Two bosons in a triple well, in one dimension

Two bosons (ħ = m = 1) move in the continuum on the whole line, in the potential v(x) = −2.5 exp(−(x + 2.25)²/0.5625) − 3 exp(−(x − 0.25)²/0.5625) − 2 exp(−(x − 2.25)²/0.5625). They have the Gaussian repulsion w(r) = 2 exp(−4r²). E is the lowest level, and E′ the second level.

Bounds, including those on v, orbital energies and Onsager's cost, are rounded outwards (lower ones down, upper ones up). Gaps come from the printed numbers.

Cutting the line at ±8 with Neumann conditions can only lower E, and v ≥ −0.001 outside. With one or two particles out there, their repulsion dropped and the rest bounded as below, the energy is at least −1.782 − 0.001 = −1.783 or −2 × 0.001 = −0.002. So a lower bound for |x| < 8 holds on the whole line, up to −1.783.

Inside the cuts, orbitals 1 to 4 have energies of at least −1.782, −1.339, −0.970, −0.021. Dropping w gives E ≥ −2 × 1.782 = −3.564.

Onsager: w is positive definite, so the two particles with countercharges 0.2, 0.6 and 0.2 at −2.25, 0.25 and 2.25 have energy ≥ 0, self-terms included. In place of their repulsion, v gains 0.2w(|x + 2.25|) + 0.6w(|x − 0.25|) + 0.2w(|x − 2.25|), at a cost of ½(2 + 0.2² + 0.6² + 0.2²)w(0) + 0.12w(2) + 0.12w(2.5) + 0.04w(4.5) ≤ 2.441. The new levels inside the cuts give E ≥ −2 × 1.246 − 2.441 = −4.933, worse than dropping w.

A preliminary trial state gives E ≤ −3.16. Bazley's inequality w ≥ P[P(w + c)⁻¹P]⁻¹P − c holds for any projection P and shift c > 0. If P keeps the orbital products with energy under the cutoff −3.16 + c, all others stay at or above −3.16, and a finite matrix gives the bound. For the orbitals (1,1) alone, ⟨w⟩ ≈ 0.736 would become 1/1.728 − 0.3 ≈ 0.279 at c = 0.3. The cutoff −2.86 keeps (1,1) and (1,2), where 1/(w + 0.3) ≈ [[1.728, −0.352], [−0.352, 3.078]]. From unrounded entries and orbital energies, H becomes [[−3.270, 0.068], [0.068, −3.087]], which gives −3.293. The best trial state's main configurations in the first eight orbitals have these uncertified weights.
orbitals | energy | in that matrix's lowest state | in the best trial state (hard-wall orbitals)
(1,2) | −1.782 − 1.339 = −3.121 | 0.0978 | 0.5390
(1,1) | −2 × 1.782 = −3.564 | 0.9022 | 0.3977
(1,3) | −1.782 − 0.970 = −2.752 | left out | 0.0425
(2,2) | −2 × 1.339 = −2.678 | left out | 0.0159
(3,3) | −2 × 0.970 = −1.940 | left out | 0.0018
(2,4) | −1.339 − 0.021 = −1.360 | left out | 0.0004
(4,4) | −2 × 0.021 = −0.042 | left out | 0.0003
all others | – | under 0.0005 | 0.0024

Rayleigh–Ritz with walls at ±8 gives upper bounds, and gaps are relative to w's effect, 0.397.
c | cutoff | Neumann states | lower | upper | gap | time
0.3 | −2.86 | 2 | −3.30 | −3.10 | 50% | 30 ms
1.5 | −1.66 | 9 | −3.188 | −3.156 | 8.1% | 30 ms
3 | −0.16 | 27 | −3.174 | −3.159 | 3.8% | 40 ms
5 | 1.84 | 73 | −3.1697 | −3.1644 | 1.3% | 40 ms
10 | 6.84 | 182 | −3.1679 | −3.1667 | 0.30% | 70 ms
30 | 26.84 | 604 | −3.167497 | −3.167479 | 0.0045% | 0.46 s
With fewer states, Neumann cuts at ±3 give −3.452 inside and −2.725 outside, and walls there give −2.954. Neumann cuts at ±5 give −3.168 inside and −1.783 outside, and walls there give −3.167. Altogether −3.167497 ≤ E ≤ −3.167479.

The same method encloses the other states.
state | bound without w (inside the cuts) | main orbitals and weight | lower | upper | minus E
second level | −3.121 | (1,2), 41% | −2.935487 | −2.935447 | [0.231992, 0.232050]
third level | −2.752 | (1,3), 63% | −2.436302 | −2.436218 | [0.731177, 0.731279]

Other repulsions give:
w | E | E′ − E
0.2 exp(−4r²) | [−3.49123, −3.49121] | [0.38288, 0.38291]
0.5 exp(−4r²) | [−3.39529, −3.39527] | [0.30416, 0.30419]
exp(−4r²) | [−3.27203, −3.27199] | [0.21960, 0.21967]
3 exp(−4r²) | [−3.13958, −3.13957] | [0.29251, 0.29256]